Proving the ground-state spin of the complete graph on 6 sites as a site energy varies

The six sites have one orbital each, and the 15 bonds are 1–2–3–4–5–6, 1–3, 1–4, 1–5, 1–6, 2–4, 2–5, 2–6, 3–5, 3–6 and 4–6. The Hamiltonian is H = −t Σ hᵢⱼ + U Σ nᵢ↑nᵢ↓, where hᵢⱼ = Σσ (c†ᵢσ cⱼσ + h.c.) hops along a bond. Here t = 1 and U = 8, so energies are in units of t.

Let H(λ) be this Hamiltonian with the energy of site 1 raised by λ. E(S) is the finite model's lowest energy with six electrons and total spin S. Which spin is lowest at each point of 2 ≤ λ ≤ 5?

Lower bounds are rounded down (after a tiny safety margin that can shift even round values), intervals where the spin is proved are rounded inwards, and those that contain a crossing outwards. Percentages come from the printed intervals.

Values on a grid prove nothing in between, but each E is a minimum of functions linear in λ, and so is concave. It therefore lies above the chord through any two lower bounds, between their points, and below the straight line ⟨H(λ)⟩ of any one trial state, whose slope is that state's occupation of the shifted sites. The lower bounds below come from verified Cholesky factorizations (the numbers of multiplets are 175 for S = 0, 189 for S = 1 and 35 for S = 2; 0.1 s in all), and the lines from the lowest state at each point, rounded upwards.

λ | E(0) ≥ | line above E(0) | E(1) ≥ | line above E(1) | E(2) ≥ | line above E(2) | other spins ≥
2 | −0.4861 | −2.405 + 0.9595λ | −0.3650 | −2.138 + 0.8866λ | −0.0930 | −1.5229 + 0.715λ | 1.9999
3 | 0.4576 | −2.3191 + 0.9257λ | 0.4911 | −1.9733 + 0.8216λ | 0.5775 | −1.2935 + 0.6237λ | 2.9999
3.3 | 0.7333 | −2.2764 + 0.9121λ | 0.7339 | −1.8946 + 0.7966λ | 0.7601 | −1.2 + 0.5941λ | 3.2999
3.5 | 0.9148 | −2.2417 + 0.9019λ | 0.8914 | −1.8325 + 0.7783λ | 0.8769 | −1.1315 + 0.5739λ | 3.4999
5 | 2.1885 | −1.718 + 0.7814λ | 1.9344 | −1.0729 + 0.6015λ | 1.6232 | −0.4895 + 0.4226λ | 4.9999

The lines above E(2) from λ = 3.5 and 5 meet at λ ≈ 4.2432, at a height of 1.3037. The nearest rival chord, under E(1), is at 1.4082 there and clears both ends too, so S = 2 on that whole interval. Between λ = 3 and 3.3, the chord under E(1) minus the line −2.3191 + 0.9257λ above E(0) goes from 0.0331 to −0.00181, which gives S = 0 from 3 up to 3.284. Between λ = 3.5 and 3.3, the chord under E(1) minus the line −1.1315 + 0.5739λ above E(2) goes from 0.01425 to −0.02847, which gives S = 2 from 3.5 down to 3.434. The points were chosen one at a time, each near the middle of a long stretch that was still open. Using every interval's chords and the lines from its two ends, they decide this much:

point added | proved | share of the range left open
2 and 5 | S = 0 on (2, 2.62); S = 2 on (4.1, 5) | 49%
3 | S = 0 on (2, 3.16); S = 2 on (3.89, 5) | 24%
3.5 | S = 0 on (2, 3.267); S = 1 on (3.33, 3.418); S = 2 on (3.438, 5) | 2.8%
3.3 | S = 0 on (2, 3.302); S = 1 on (3.308, 3.424); S = 2 on (3.434, 5) | 0.53%

The singlet and the triplet cross somewhere in 3.302 ≤ λ ≤ 3.308. At λ = 3.3 their lines' slopes are 0.9121 and 0.7966, so raising λ favours the triplet. The triplet and the quintet cross somewhere in 3.424 ≤ λ ≤ 3.434. At λ = 3.5 their lines' slopes are 0.7783 and 0.5739, so raising λ favours the quintet.